Two equal rooms joined by one door

The hard box 0 < x < 20, 0 < y < 11 has a thin hard wall at x = 10, open for 0 < y < 2. Bound the lowest levels of the continuum −∇².

Bounds, including those on the lowest level's shift, are rounded outwards (lower ones down, upper ones up). Gaps and the shift come from the printed numbers.

Without the wall, the first levels are 521π²/48400 = 0.1062 and 221π²/12100 = 0.18026302. With the door shut, the first is 221π²/12100 = 0.18026302. At energy E, the mode sin qy with q = mπ/11 has κ = √(q² − E), and with unit value at the wall and zero at both ends, its slope drops there by D = 2κ coth 10κ.

Weinstein's method lowers the levels by relaxing ψ = 0 on the wall to the single condition ∫gψ dy = 0. Take g = 2 on (2, 2.25) and 1 on (2.25, 11), so that G = ∫g sin qy dy = [2 cos(2q) − cos(9q/4) − cos(11q)]/q. At E = 0.177:

m | κ | D | G | G²/D ≤
1 | 0.308922i | −11.79 | 6.590 | −3.683
2 | 0.38635 | 0.7734 | −0.7894 | 0.806
3 | 0.7464 | 1.493 | 1.243 | 1.035
4 | 1.062 | 2.124 | −1.285 | 0.778
5 | 1.3646 | 2.729 | 0.055 | 0.002
6 | 1.661 | 3.322 | −1.262 | 0.480
7 | 1.9544 | 3.909 | −0.049 | 0.001
8 | 2.2457 | 4.491 | −0.744 | 0.124
9 | 2.5357 | 5.071 | 0.371 | 0.028
10 | 2.825 | 5.650 | −0.108 | 0.003

The later terms add at most 0.320, for a total of at most −0.106. A negative total means that the constraint removes the one level below E, so λ₁ ≥ 0.177. From above, let ψ solve −∇²ψ = Eψ in each room. Across the door it is piecewise linear, with 0 at the ends and 5 at 1 and 6 at 1.5. Its transform is F = [3 sin(q) + 14 sin(3q/2) − 12 sin(2q)]/q². At E = 0.18:

m | κ | D | F | F²D ≤
1 | 0.3137404i | −149.8 | 2.1249 | −676.3
2 | 0.38245 | 0.7656 | 3.944 | 12.0
3 | 0.7444 | 1.489 | 5.207 | 40.4
4 | 1.0607 | 2.121 | 5.760 | 70.4
5 | 1.3635 | 2.727 | 5.574 | 84.8
6 | 1.66024 | 3.3205 | 4.7402 | 74.7
7 | 1.9537 | 3.907 | 3.450 | 46.6
8 | 2.245 | 4.490 | 1.954 | 17.2
9 | 2.535 | 5.070 | 0.510 | 1.4
10 | 2.8243 | 5.649 | −0.662 | 2.5

The later terms add at most 101.9, for a total of at most −224.4. This has the sign of ∫|∇ψ|² − Eψ², so λ₁ ≤ 0.18. With several functions of each kind the sums become matrices, whose negative eigenvalues count the levels. The first row below starts afresh, with a constant g on each piece of wall and a single hat function in each door, and later rows subdivide these, most finely near the wall's tips. Levels that the first row already fixes to within 0.05% are left out.

functions g, ψ | λ₁ | λ₃ | λ₅ | λ₁'s gap/shift | time
1, 1 | 0.1768 to 0.1800 | 0.349 to 0.424 | 0.462 to 0.476 | 693% | 0.1 s
4, 3 | 0.1787 to 0.1799 | 0.4184 to 0.4233 | 0.4693 to 0.4745 | 260% | 0.1 s
8, 6 | 0.17969 to 0.17981 | 0.4224 to 0.4233 | 0.4738 to 0.4744 | 26% | 0.2 s
16, 13 | 0.179786 to 0.179801 | 0.4230 to 0.4232 | 0.4742 to 0.4744 | 3.2% | 0.3 s

The shift of λ₁ from the shut room is 0.000462 to 0.000478, and the table divides by the first. This shift is also the splitting from the lowest odd state, since that ignores the door.